The lowest energy per electron in the attractive Hubbard model on the cross-linked ladder

Spin-½ electrons move on an infinite one-dimensional lattice with sites A and B in each cell. Each cell's bonds, with the far end's cell offset in brackets, are of three types:
  α (legs): A–A(1), B–B(1), with t = 1
  β (rungs): A–B, with t = 1.5
  γ (diagonals): A–B(1), B–A(1), with t = 0.5
Each site has five bonds.

  H = −Σ_bonds t T_ij + Σ_sites U d_i,

with T_ij = Σ_σ (c†_iσ c_jσ + h.c.), n_i = n_i↑ + n_i↓ and d_i = n_i↑ n_i↓. Here U = −4. What is the least x = x_c for which H + xN ≥ 0 at every electron number N? Then −x_c is the infimum of the energy per electron.

Bounds are rounded outwards (lower ones down, upper ones up), and Lanczos's values of Δ up. Percentages come from the printed bounds.

A lower bound on x_c. A pair of energy Δ shows that x_c ≥ −Δ/2. At wave number k the one-electron levels solve ε² + (4 cos k)ε − 0.75 − 3 cos k + 1.5 cos 2k = 0. Apply c†_A↑ c†_A↓ + c†_B↑ c†_B↓, summed over the cells R with phase exp(ikR) at k = 0, to the empty lattice. Lanczos's recursion from this state has the diagonal elements −4, −72/19, ≈−0.95635, ≈−2.2237, ≈−2.1821 and squared couplings 19, 4430/361, ≈14.544, ≈10.535. Numbers marked ≈ are rounded from exact fractions, which the later steps use. Two vectors give Δ = −74/19 − √(4/361 + 19) ≤ −8.2549, and further ones −9.0593, −9.3124 and −9.3945.
A larger basis has every configuration, up to translation, that H reaches in a few steps from a pair within one site. With 100 of them, the lowest Δ is about −9.458 at k = 0, −9.271 at π/6, −8.731 at π/3, −7.901 at π/2, −6.911 at 2π/3, −6.005 at 5π/6 and −5.606 at π. At k = 0 the proved bounds are:
steps | configurations | x_c is at least
1 | 12 | 4.3119
2 | 20 | 4.5973
3 | 28 | 4.6793
4 | 36 | 4.7085
6 | 52 | 4.7250
9 | 76 | 4.7285
12 | 100 | 4.7289
One electron at k = 0 has energy at most −4.5000, so x_c ≥ 4.5, which is no better.

An upper bound. Spread the terms of one cell of H + xN over equivalent places in a cluster operator h, or in several (I, II, …). The whole is then a positive sum of symmetric copies of these, so if the empty state is lowest in each, it is an exact ground state. The table has the least x for which this was proved, with each type of term's total shared equally and with the shares optimized. In equal sharing, each of several clusters counts once for every symmetric copy that it has per cell. All sites are equivalent. Sites are named by position, so B1 is site B of cell 1.
row | sites | bonds | equal weights | optimized | excess over 4.7289 | seconds
(a) | A0 B0; A0 A1; A0 B1 | 1β; 1α; 1γ | 8.567 | 5.610 | 19% | 0.1
(b) | A0 B0 A1 | 1α 1β 1γ | 5.389 | 5.310 | 12% | <0.1
(c) | A0 B0 A1 B1 | 2α 2β 2γ | 5.149 | 5.149 | 8.9% | <0.1
(d) | A0 B0 A1 B1 A2 | 3α 2β 3γ | 5.323 | 5.041 | 6.6% | 0.2
(e) | A0 B0 A1 B1 A2 B2 | 4α 3β 4γ | 5.199 | 4.971 | 5.1% | 0.3
(f) | A0 B0 A1 B1 A2 B2 A3 | 5α 3β 5γ | 5.334 | 4.921 | 4.1% | 2
(g) | A0 B0 A1 B1 A2 B2 A3 B3 | 6α 4β 6γ | 5.176 | 4.883 | 3.3% | 3

Row (a), with sites numbered from 1 as listed, has bonds β 12 in I, α 12 in II and γ 12 in III. At x = 5.62, take
  h on I = −1.5 T_12 − 2.667(d_1 + d_2)/2 + 3.744(n_1 + n_2)/2.
  h on II = −2 T_12 − 3.555(d_1 + d_2)/2 + 4.995(n_1 + n_2)/2.
  h on III = −T_12 − 1.778(d_1 + d_2)/2 + 2.501(n_1 + n_2)/2.
With 1, 2, … electrons the lowest levels are all positive: about 0.37, 0.004, 2.78, 4.82 on I; 0.50, 0.009, 3.72, 6.44 on II; 0.25, 0.008, 1.86, 3.22 on III. So x_c ≤ 5.62. The table's 5.610 has a separate certificate, not shown, with less rounded coefficients.

Row (b) has bonds α 13, β 12, γ 23. At x = 5.31, take
  h = −2 T_13 − 1.5 T_12 − T_23 − 3.651 d_1 − 1.683 d_2 − 2.666 d_3 + 4.4 n_1 + 2.68 n_2 + 3.54 n_3.
The levels are all positive: about 0.52, 0.0008, 3.27, 5.48, 10.33, 13.24. So x_c ≤ 5.31.

Row (d) has bonds α 13 24 35, β 12 34, γ 14 23 45. At x = 5.05, take
  h = −1.134 T_13 − 0.195 T_24 − 0.671 T_35 − 0.546 T_12 − 0.954 T_34 − 0.183 T_14 − 1.105 T_23 + 0.288 T_45 − 1.683 d_1 − 1.67 d_2 − 4.27 d_3 − 0.602 d_4 + 0.225 d_5 + 2.104 n_1 + 2.084 n_2 + 4.747 n_3 + 1.016 n_4 + 0.149 n_5.
The levels are all positive: about 0.004, 0.008, 0.07, 0.26, 1.48, 2.33, 4.39, 5.45, 9.97, 12.20. So x_c ≤ 5.05. The table's 5.041 has a separate certificate.

Row (e) has bonds α 13 24 35 46, β 12 34 56, γ 14 23 36 45. At x = 4.98, take
  h = −2(T_13 + T_24 + T_35 + T_46)/4 − 0.228(T_12 + T_56)/2 − 1.272 T_34 − (T_14 + T_23 + T_36 + T_45)/4 − 2.399(d_1 + d_2 + d_5 + d_6)/4 − 5.601(d_3 + d_4)/2 + 3.465(n_1 + n_2 + n_5 + n_6)/4 + 6.495(n_3 + n_4)/2.
The levels are all positive: about 0.14, 0.007, 0.64, 1.02, 1.79, 2.20, 2.97, 3.40, 5.42, 6.62, 10.11, 11.92. So x_c ≤ 4.98. The table's 4.971 has a separate certificate.

Row (g) is best, and equal weights reach only 5.149. Result: 4.7289 ≤ x_c ≤ 4.883. So no larger complex can lie more than 0.1541 per electron below the best of the trial states. The upper bound comes from row (g), by a separate certificate that is not shown.